The bottom of a frustrated band on an infinite chain of corner-sharing tetrahedra

The operator cᵢ† puts a particle on site i. H is the sum of h over all shifts of the site numbers by multiples of 3. Enclose the lowest one-particle energy E₀ for
  (a) h = (2c₁†c₂ − c₁†c₃ + 2c₁†c₄ + 2c₂†c₃ − c₂†c₄ − c₃†c₄ + h.c.) − c₃†c₃
  (b) h = (2c₁†c₂ − c₁†c₃ − c₁†c₄ − c₂†c₃ + 2c₂†c₄ − c₃†c₄ + h.c.) + c₁†c₁ + c₂†c₂
  (c) h = (−c₁†c₂ + c₁†c₃ − 2c₁†c₄ − c₂†c₃ − c₂†c₄ − 2c₃†c₄ + h.c.) − c₁†c₁ − c₂†c₂
  (d) h = (c₁†c₂ + c₁†c₃ − 2c₁†c₄ + c₂†c₃ + c₂†c₄ − 2c₃†c₄ + h.c.) + 2c₁†c₁ + 2c₃†c₃

Bounds are rounded outwards (lower ones down, upper ones up). Percentages come from the rounded numbers as printed.

(a) For amplitudes that gain a phase z = exp(ik) per cell, H becomes
  [2z + 2z⁻¹, 2 − z⁻¹, −1 − z⁻¹]
  [2 − z, 0, 2]
  [−1 − z, 2, −1]
Making every hopping negative can only lower E₀, as replacing ψ by |ψ| shows. The least ratio Hψ/ψ of any positive ψ is then a lower bound (Barta). With all hoppings negative and z = 1, (5, 3, 3) goes to (−35, −21, −19), so E₀ ≥ −7.

With the true signs, and x = cos k in [−1, 1], the leading minors of H + 5.9 are
  4x + 5.9 ≥ 1.9, least at x = −1
  27.6x + 29.81 ≥ 2.21, least at x = −1
  103.44x + 106.669 ≥ 3.229, least at x = −1
The last is never negative and the others are positive, so by Sylvester's criterion E₀ ≥ −5.9. But det(H + 5.8) = 98.96x + 98.672 is −0.288 at x = −1, so a level lies below −5.8.

Hence −5.9 ≤ E₀ ≤ −5.8, a gap of 1.8% of the upper bound's depth below the spectrum's mean (at −1/3). Numerically (uncertified) E₀ ≈ −5.8085, so the lower bound has 92% of the slack.

(b) Now H(z) is
  [1 − z − z⁻¹, 2 + 2z⁻¹, −1 − z⁻¹]
  [2 + 2z, 1, −1]
  [−1 − z, −1, 0]
With all hoppings negative and z = 1, (9, 7, 5) goes to (−47, −34, −25), so E₀ ≥ −47/9 ≥ −5.23.

With the true signs, the leading minors of H + 4.4 are
  −2x + 5.4 ≥ 3.4, least at x = 1
  −18.8x + 21.16 ≥ 2.36, least at x = 1
  −83.52x + 84.904 ≥ 1.384, least at x = 1
So E₀ ≥ −4.4. But det(H + 4.3) = −80.58x + 78.487 is −2.093 at x = 1, so a level lies below −4.3.

Hence −4.4 ≤ E₀ ≤ −4.3, a gap of 2.0% of the upper bound's depth below the spectrum's mean (at 2/3). Numerically E₀ ≈ −4.3611, so the upper bound has 61% of the slack.

(c) Now H(z) is
  [−1 − 2z − 2z⁻¹, −1 − z⁻¹, 1 − 2z⁻¹]
  [−1 − z, −1, −1]
  [1 − 2z, −1, 0]
With all hoppings negative and z = 1, (2, 1, 1) goes to (−15, −6, −7), so E₀ ≥ −15/2 = −7.5.

With the true signs, the leading minors of H + 6.2 are
  −4x + 5.2 ≥ 1.2, least at x = 1
  −22.8x + 25.04 ≥ 2.24, least at x = 1
  −118.56x + 122.048 ≥ 3.488, least at x = 1
So E₀ ≥ −6.2. But det(H + 6.1) = −114.24x + 113.861 is −0.379 at x = 1, so a level lies below −6.1.

Hence −6.2 ≤ E₀ ≤ −6.1, a gap of 1.8% of the upper bound's depth below the spectrum's mean (at −2/3). Numerically E₀ ≈ −6.1101, so the lower bound has 90% of the slack.

(d) Now H(z) is
  [2 − 2z − 2z⁻¹, 1 + z⁻¹, 1 − 2z⁻¹]
  [1 + z, 0, 1]
  [1 − 2z, 1, 2]
With all hoppings negative and z = 1, (9, 5, 5) goes to (−43, −23, −22), so E₀ ≥ −43/9 ≥ −4.78.

With the true signs, the leading minors of H + 3.6 are
  −4x + 5.6 ≥ 1.6, least at x = 1
  −16.4x + 18.16 ≥ 1.76, least at x = 1
  −75.44x + 76.096 ≥ 0.656, least at x = 1
So E₀ ≥ −3.6. But det(H + 3.5) = −72x + 69.875 is −2.125 at x = 1, so a level lies below −3.5.

Hence −3.6 ≤ E₀ ≤ −3.5, a gap of 2.1% of the upper bound's depth below the spectrum's mean (at 4/3). Numerically E₀ ≈ −3.5771, so the upper bound has 77% of the slack.